Casimir bounds for spins 1/2 and 2 on a square prism with all its sides capped

Sites 1…8 have spin s = 1/2; sites 9, 10, 11, 12 have spin s = 2. H = Σ J Sᵢ·Sⱼ over 28 bonds:
J = 1 on 1–2, 1–4, 1–5, 1–9, 1–12, 2–3, 2–6, 2–9, 2–10, 3–4, 3–7, 3–10, 3–11, 4–8, 4–11, 4–12, 5–6, 5–8, 5–9, 5–12, 6–7, 6–9, 6–10, 7–8, 7–10, 7–11, 8–11, 8–12
Bound E₀, the lowest of its 160,000 energies, by splitting H into solvable pieces.

Bounds are rounded outwards (lower ones down, upper ones up). Gaps, the slack and its shares come from the printed numbers.

If H is a sum of pieces, E₀ is at least the sum of their lowest eigenvalues. S(A) sums the spins on the sites A, so S(A)² = Σ s(s+1) + 2Σ Sᵢ·Sⱼ. Two such spins of sizes a and b, coupled to c (written a ⊗ b → c), have S(A)·S(B) = [c(c+1) − a(a+1) − b(b+1)]/2. Images are under the 16 symmetries generated by (2 4)(6 8)(9 12)(10 11), (1 2)(3 4)(5 6)(7 8)(10 12) and (1 5)(2 6)(3 7)(4 8).

Minimizing each bond, E₀ ≥ −12×(1/2)×(1/2 + 1) − 16×(1/2)×(2 + 1) = −33. That would need S₁·S(2,4,5,9,12) = −3×0.75 − 2×1.5 = −5.25, below its minimum −3.25.

A star is a site with some of its neighbours. A linear program shares the couplings among stars:
  0.5 S₁·S(2,4,5,9,12) ≥ −0.5×(1/2)×(11/2 + 1) = −1.625 [8 images]
  0.5 S₁·S(9,12) ≥ −0.5×(1/2)×(4 + 1) = −1.25 [8 images]
Pairs in several pieces get their full J: 2×0.5 = 1 on 1–2, 1–5, 1–9 (and pairs equivalent by symmetry). So E₀ ≥ −8×1.625 − 8×1.25 = −23. Triangles such as S(1,2,9)² gain nothing. Bicliques such as S(1,6)·S(2,5,9) gain nothing.

S(A)², S(B)² and S(A)·S(B) commute, so mixed pieces are solvable too, bonded or not:
  −(1/125) S(1,9)·S(3,4,10,11) + (3/500) S(1,9)² + (1/500) S(3,4,10,11)² is least at 3/2 ⊗ 3 → 9/2: −(1/125)×(9/2) + (3/500)×(15/4) + (1/500)×12 = 21/2000 [16 images]
  −(9/500) S(1,9)·S(3,4,10,12) + (3/200) S(1,9)² + (1/250) S(3,4,10,12)² is least at 3/2 ⊗ 3 → 9/2: −(9/500)×(9/2) + (3/200)×(15/4) + (1/250)×12 = 93/4000 [16 images]
  (52/125) S₁·S(2,4,9,12) + (13/500) S(2,4,9,12)² is least at 1/2 ⊗ 4 → 7/2: (52/125)×(−5/2) + (13/500)×20 = −13/25 [8 images]
  (49/500) S₁·S(2,9,12) + (7/1000) S(2,9,12)² is least at 1/2 ⊗ 7/2 → 3: (49/500)×(−9/4) + (7/1000)×(63/4) = −441/4000 [16 images]
  (27/100) S(1,5)·S(9,12) + (1/2) S(1,5)² is least at 1 ⊗ 4 → 3: (27/100)×(−5) + (1/2)×2 = −7/20 [4 images]
Pairs in several pieces get their full J: 2×52/125 + 2×49/500 + 2×1/125 + 2×1/250 − 2×1/125 − 2×9/500 = 1 on 1–2; 2×13/250 − 4×1/125 − 4×9/500 = 0 on 1–3; 52/125 + 27/100 + 2×49/500 + 13/250 + 3/100 + 7/500 + 3/250 + 2×1/125 + 3×1/250 − 9/500 = 1 on 1–9; 13/250 + 7/500 + 2×1/125 + 1/250 − 4×1/125 − 3×9/500 = 0 on 1–10; 2×13/250 + 4×7/500 + 4×1/250 − 4×1/125 − 8×9/500 = 0 on 9–10; 8×1/125 − 8×1/125 = 0 on 9–11 (and pairs equivalent by symmetry). Subtract the squares' s(s+1) terms, (632/125)×(3/4) + (146/125)×6 = 54/5. So E₀ ≥ 16×21/2000 + 16×93/4000 − 8×13/25 − 16×441/4000 − 4×7/20 − 54/5 = −2198/125.

Any state's mean energy bounds E₀ from above. A collinear state with 9, 10, 11, 12 down frustrates 1–2, 1–4, 1–5, 2–3, 2–6, 3–4, 3–7, 4–8, 5–6, 5–8, 6–7, 7–8 and gives −16×1 + 12×0.25 = −13. In a coupled state Sᵢ acts as gᵢS(A) (projection theorem), with g = 1 at first. Joining A to B adds the energy K times the product S(A)·S(B), where K = Σ J gᵢgⱼ over the bonds between them:
  Align S(1,3,5,7) to 2: g = 1/4, inner bonds 2×1×0.25 = 0.5.
  Align S(2,6) to 1: g = 1/2, inner bonds 1×0.25 = 0.25.
  Align S(4,8) to 1: g = 1/2, inner bonds 1×0.25 = 0.25.
  Align S(9,10) to 4: g = 1/2.
  Align S(11,12) to 4: g = 1/2.
  S(4,8) with S(11,12), 1 ⊗ 4 → 3: product (12 − 2 − 20)/2 = −5, K = 4×1×(1/2)×(1/2) = 1, energy −5; g scales by (2 − 5)/12 = −1/4 and 5/4.
  S(2,6) with S(9,10), 1 ⊗ 4 → 3: product (12 − 2 − 20)/2 = −5, K = 4×1×(1/2)×(1/2) = 1, energy −5; g scales by (2 − 5)/12 = −1/4 and 5/4.
  S(2,6,9,10) with S(4,8,11,12), 3 ⊗ 3 → 6: product (42 − 12 − 12)/2 = 9, K = 0, energy 0; g scales by 1/2 and 1/2.
  S(1,3,5,7) with S(2,4,6,8…12), 2 ⊗ 6 → 4: product (20 − 6 − 42)/2 = −14, K = 8×1×(−1/16)×(1/4) + 8×1×(1/4)×(5/16) = 0.5, energy −7.
So E₀ ≤ 0.5 + 2×0.25 − 2×5 − 7 = −16, with S = 4.

method | certified E₀ | relative gap to −16.965
28 bonds | ≥ −33.000 | 95%
+ 252 stars | ≥ −23.000 | 36%
+ 16 triangles | ≥ −23.000 | 36%
+ 34 bicliques | ≥ −23.000 | 36%
60 pieces as above | ≥ −17.584 | 3.6%
best mixed pieces found on pairs, ≤ 6 connected sites, stars or bicliques (0.1 s) | ≥ −17.541 | 3.4%
SDP, ⟨O†O⟩ ≥ 0 for O linear in the spins (9 moments, <0.1 s) | ≥ −25.001 | 47%
SDP, O quadratic (151 moments, 0.2 s) | ≥ −17.058 | 0.55%
collinear | ≤ −13.000 | 23%
coupled | ≤ −16.000 | 5.7%
matrix-product state (80 multiplets kept, S = 4, 2 s) | ≤ −16.965 | 0

Uncertified ⟨Sᵢ·Sⱼ⟩, averaged over images, in the matrix-product state (coupled state in brackets): 0.19 (0.22) on 1–2, 0.25 (0.25) on 1–5, −1.22 (−1.17) on 1–9. The last split's slack, −16.965 + 17.584 = 0.619, divides among its pieces by how far their means in that state (from unrounded correlations) exceed their minima:
piece | mean | minimum | share with images
−0.018 S(1,9)·S(3,4,10,12) + 0.015 S(1,9)² + 0.004 S(3,4,10,12)² | 0.0404 | 93/4000 | 44%
0.27 S(1,5)·S(9,12) + 0.5 S(1,5)² | −0.317 | −0.35 | 21%
−0.008 S(1,9)·S(3,4,10,11) + 0.006 S(1,9)² + 0.002 S(3,4,10,11)² | 0.0168 | 0.0105 | 16%
0.416 S₁·S(2,4,9,12) + 0.026 S(2,4,9,12)² | −0.5104 | −0.52 | 12%
0.098 S₁·S(2,9,12) + 0.007 S(2,9,12)² | −0.1081 | −441/4000 | 6%
Rounding makes the shares total 99%.